Four particles on a line with contact forces, of masses 9, 1, 3 and 1

In the 1D continuum (ħ = 1), four particles with masses 9, 1, 3 and 1 have
H = p₁²/18 + p₂²/2 + p₃²/6 + p₄²/2 + δ(x₁₂) − δ(x₁₃) − 3δ(x₁₄) − δ(x₂₃) − 4δ(x₂₄) − δ(x₃₄).
E is the bottom of the spectrum at zero total momentum, with no exchange symmetry imposed. Here xᵢⱼ = xᵢ − xⱼ.

Final and intermediate bounds are rounded outwards (lower ones down, upper ones up). Percentage gaps come from the printed bounds.

1. Pairs. If the momentum k is conjugate to a separation x, the lowest level of ak² − gδ(x) is −g²/(4a). A sum of such terms is at least the sum of their minima, and repulsions can be dropped. If each particle splits its kinetic energy equally among its attractive pairs, they get a = 1/12, 7/36, 11/36, 5/12, 2/9, and E ≥ −(1/(1/12) + 9/(7/36) + 1/(11/36) + 16/(5/12) + 1/(2/9))/4 ≥ −26.12.

2. Local energy. The kinks of ψ = exp(−0.05(−18|x₁₂| + 45|x₁₃| + 54|x₁₄| + 15|x₂₃| + 40|x₂₄| + 15|x₃₄|)) cancel every δ. With the particles in a given order, ψ decays along each gap at a rate that sums the coefficients across it. Let Q = Σ (change of rate at a particle)²/(its mass). With rates in units of 0.05, Hψ/ψ = −(1/800)Q. Up to symmetry the orders are
1234: rates 81, 154, 109; Q = 81²/9 + 73² + 45²/3 + 109² = 18614
1243: rates 81, 154, 75; Q = 81²/9 + 73² + 79² + 75²/3 = 14174
1324: rates 81, 66, 109; Q = 81²/9 + 15²/3 + 43² + 109² = 14534
1342: rates 81, 66, 37; Q = 81²/9 + 15²/3 + 29² + 37² = 3014
1423: rates 81, 82, 75; Q = 81²/9 + 1² + 7² + 75²/3 = 2654
1432: rates 81, 82, 37; Q = 81²/9 + 1² + 45²/3 + 37² = 2774
2134: rates 37, 154, 109; Q = 37² + 117²/9 + 45²/3 + 109² = 15446
2143: rates 37, 154, 75; Q = 37² + 117²/9 + 79² + 75²/3 = 11006
2314: rates 37, 82, 109; Q = 37² + 45²/3 + 27²/9 + 109² = 14006
2413: rates 37, 66, 75; Q = 37² + 29² + 9²/9 + 75²/3 = 4094
3124: rates 75, 66, 109; Q = 75²/3 + 9²/9 + 43² + 109² = 15614
3214: rates 75, 82, 109; Q = 75²/3 + 7² + 27²/9 + 109² = 13886
By Barta's inequality the worst order, 1234, gives E ≥ −(1/800)·18614 ≥ −23.27.

3. The same ψ as a trial state. An order's weight is its relative multiplicity (1 unless marked) over the product of its rates:
Σ weights = 1/1359666 + 1/935550 + 1/582714 + 1/197802 + 1/498150 + 1/245754 + 1/621082 + 1/427350 + 1/330706 + 1/183150 + 1/539550 + 1/670350 ≤ 0.000030432,
Σ weights·Q = 18614/1359666 + 14174/935550 + 14534/582714 + 3014/197802 + 2654/498150 + 2774/245754 + 15446/621082 + 11006/427350 + 14006/330706 + 4094/183150 + 15614/539550 + 13886/670350 ≥ 0.25061,
so E ≤ −(1/800)·0.25061/0.000030432 ≤ −10.29.

Result: −23.27 ≤ E ≤ −10.29. Relative to the trial state's total binding, 10.29, the gaps are 154% (equal shares) and 126% (local energy). Orders equivalent to 1234 hold 2.4% of ψ², and those equivalent to 2413, with the largest weight, hold 17.9%.

The same argument bounds each pair of fragments. Their largest Q (0 for one without attraction) add up to one of these values, each shown for one split:
234 and 1: 55² + 55² = 6050
134 and 2: 99²/9 + 30²/3 + 69² = 6150
124 and 3: 36²/9 + 58² + 94² = 12344
123 and 4: 27²/9 + 33² + 60²/3 = 2370
34 and 12: 15²/3 + 15² = 300
24 and 13: 40² + 40² + 45²/9 + 45²/3 = 4100
23 and 14: 15² + 15²/3 + 54²/9 + 54² = 3540
So the break-up threshold is at least −(1/800)·12344 = −15.43, which is too low for −10.29 to prove binding.

Second case. Four particles with masses 1, 3, 9 and 1 have
H = p₁²/2 + p₂²/6 + p₃²/18 + p₄²/2 − 6δ(x₁₂) − δ(x₁₃) − 6δ(x₁₄) − 4δ(x₂₃) − δ(x₂₄).

1. Pairs. If each particle splits its kinetic energy equally among its attractive pairs, they get a = 2/9, 7/36, 5/12, 1/12, 11/36, and E ≥ −(36/(2/9) + 1/(7/36) + 36/(5/12) + 16/(1/12) + 1/(11/36))/4 = −86397/770 ≥ −112.21.

2. Local energy. The kinks of ψ = exp(−0.15(30|x₁₂| + 6|x₁₃| + 20|x₁₄| + 60|x₂₃| + 5|x₂₄|)) cancel every δ. With rates in units of 0.15, Hψ/ψ = −(9/800)Q. Up to symmetry the orders are
1234: rates 56, 91, 25; Q = 56² + 35²/3 + 66²/9 + 25² = 13960/3
1243: rates 56, 91, 66; Q = 56² + 35²/3 + 25² + 66²/9 = 13960/3
1324: rates 56, 110, 25; Q = 56² + 54²/9 + 85²/3 + 25² = 19480/3
1342: rates 56, 110, 95; Q = 56² + 54²/9 + 15² + 95²/3 = 20080/3
1423: rates 56, 41, 66; Q = 56² + 15² + 25²/3 + 66²/9 = 12160/3
1432: rates 56, 41, 95; Q = 56² + 15² + 54²/9 + 95²/3 = 20080/3
2134: rates 95, 91, 25; Q = 95²/3 + 4² + 66²/9 + 25² = 12400/3
2143: rates 95, 91, 66; Q = 95²/3 + 4² + 25² + 66²/9 = 12400/3
2314: rates 95, 41, 25; Q = 95²/3 + 54²/9 + 16² + 25² = 12640/3
2413: rates 95, 110, 66; Q = 95²/3 + 15² + 44² + 66²/9 = 16960/3
3124: rates 66, 110, 25; Q = 66²/9 + 44² + 85²/3 + 25² = 16360/3
3214: rates 66, 41, 25; Q = 66²/9 + 25²/3 + 16² + 25² = 4720/3
By Barta's inequality a worst order, 1342, gives E ≥ −(9/800)·(20080/3) = −75.3.

3. The same ψ as a trial state.
Σ weights = 1/127400 + 1/336336 + 1/154000 + 1/585200 + 1/151536 + 1/218120 + 1/216125 + 1/570570 + 1/97375 + 1/689700 + 1/181500 + 1/67650 ≤ 0.000068600,
Σ weights·Q = (13960/3)/127400 + (13960/3)/336336 + (19480/3)/154000 + (20080/3)/585200 + (12160/3)/151536 + (20080/3)/218120 + (12400/3)/216125 + (12400/3)/570570 + (12640/3)/97375 + (16960/3)/689700 + (16360/3)/181500 + (4720/3)/67650 ≥ 0.29253,
so E ≤ −(9/800)·0.29253/0.000068600 = −5373/112 ≤ −47.97.

Result: −75.3 ≤ E ≤ −47.97. Relative to the trial state's total binding, 47.97, the gaps are 134% (equal shares) and 57.0% (local energy). Orders equivalent to 1342 hold 2.5% of ψ², and those equivalent to 3214, with the largest weight, hold 21.5%.

The same argument bounds each pair of fragments. Their largest Q add up to one of these values, each shown for one split:
234 and 1: 65²/3 + 60²/9 + 5² = 5500/3
134 and 2: 26² + 6²/9 + 20² = 1080
124 and 3: 50² + 25²/3 + 25² = 10000/3
123 and 4: 36² + 54²/9 + 90²/3 = 4320
34 and 12: 30² + 30²/3 = 1200
24 and 13: 5²/3 + 5² + 6² + 6²/9 = 220/3
23 and 14: 60²/3 + 60²/9 + 20² + 20² = 2400
So the break-up threshold is at least −(9/800)·4320 = −48.6, which is too low for −47.97 to prove binding.

Third case. Four particles with masses 1, 1, 3 and 9 have
H = p₁²/2 + p₂²/2 + p₃²/6 + p₄²/18 − δ(x₁₂) − 2δ(x₁₃) − 2δ(x₁₄) − 4δ(x₂₃) − 4δ(x₂₄).

1. Pairs. If each particle splits its kinetic energy equally among its attractive pairs, they get a = 1/3, 1/4, 7/36, 1/4, 7/36, and E ≥ −(1/(1/3) + 4/(1/4) + 4/(7/36) + 16/(1/4) + 16/(7/36))/4 = −1301/28 ≥ −46.47.

2. Local energy. The kinks of ψ = exp(−0.1(5|x₁₂| + 15|x₁₃| + 18|x₁₄| + 30|x₂₃| + 36|x₂₄|)) cancel every δ. With rates in units of 0.1, Hψ/ψ = −0.005Q. Up to symmetry the orders are
1234: rates 38, 99, 54; Q = 38² + 61² + 45²/3 + 54²/9 = 6164
1243: rates 38, 99, 45; Q = 38² + 61² + 54²/9 + 45²/3 = 6164
1324: rates 38, 53, 54; Q = 38² + 15²/3 + 1² + 54²/9 = 1844
1342: rates 38, 53, 71; Q = 38² + 15²/3 + 18²/9 + 71² = 6596
1423: rates 38, 56, 45; Q = 38² + 18²/9 + 11² + 45²/3 = 2276
1432: rates 38, 56, 71; Q = 38² + 18²/9 + 15²/3 + 71² = 6596
2134: rates 71, 99, 54; Q = 71² + 28² + 45²/3 + 54²/9 = 6824
2143: rates 71, 99, 45; Q = 71² + 28² + 54²/9 + 45²/3 = 6824
2314: rates 71, 56, 54; Q = 71² + 15²/3 + 2² + 54²/9 = 5444
2413: rates 71, 53, 45; Q = 71² + 18²/9 + 8² + 45²/3 = 5816
3124: rates 45, 53, 54; Q = 45²/3 + 8² + 1² + 54²/9 = 1064
3214: rates 45, 56, 54; Q = 45²/3 + 11² + 2² + 54²/9 = 1124
By Barta's inequality a worst order, 2134, gives E ≥ −0.005·6824 = −34.12.

3. The same ψ as a trial state.
Σ weights = 1/203148 + 1/169290 + 1/108756 + 1/142994 + 1/95760 + 1/151088 + 1/379566 + 1/316305 + 1/214704 + 1/169335 + 1/128790 + 1/136080 ≤ 0.000075552,
Σ weights·Q = 6164/203148 + 6164/169290 + 1844/108756 + 6596/142994 + 2276/95760 + 6596/151088 + 6824/379566 + 6824/316305 + 5444/214704 + 5816/169335 + 1064/128790 + 1124/136080 ≥ 0.31303,
so E ≤ −0.005·0.31303/0.000075552 ≤ −20.71.

Result: −34.12 ≤ E ≤ −20.71. Relative to the trial state's total binding, 20.71, the gaps are 124% (equal shares) and 64.8% (local energy). Orders equivalent to 2134 hold 3.5% of ψ², and those equivalent to 1423, with the largest weight, hold 13.8%.

The same argument bounds each pair of fragments. Their largest Q add up to one of these values, each shown for one split:
234 and 1: 66² + 30²/3 + 36²/9 = 4800
134 and 2: 33² + 15²/3 + 18²/9 = 1200
124 and 3: 23² + 18²/9 + 41² = 2246
123 and 4: 35² + 10² + 45²/3 = 2000
34 and 12: 5² + 5² = 50
24 and 13: 36² + 36²/9 + 15² + 15²/3 = 1740
23 and 14: 30² + 30²/3 + 18² + 18²/9 = 1560
So the break-up threshold is at least −0.005·4800 = −24, which is too low for −20.71 to prove binding.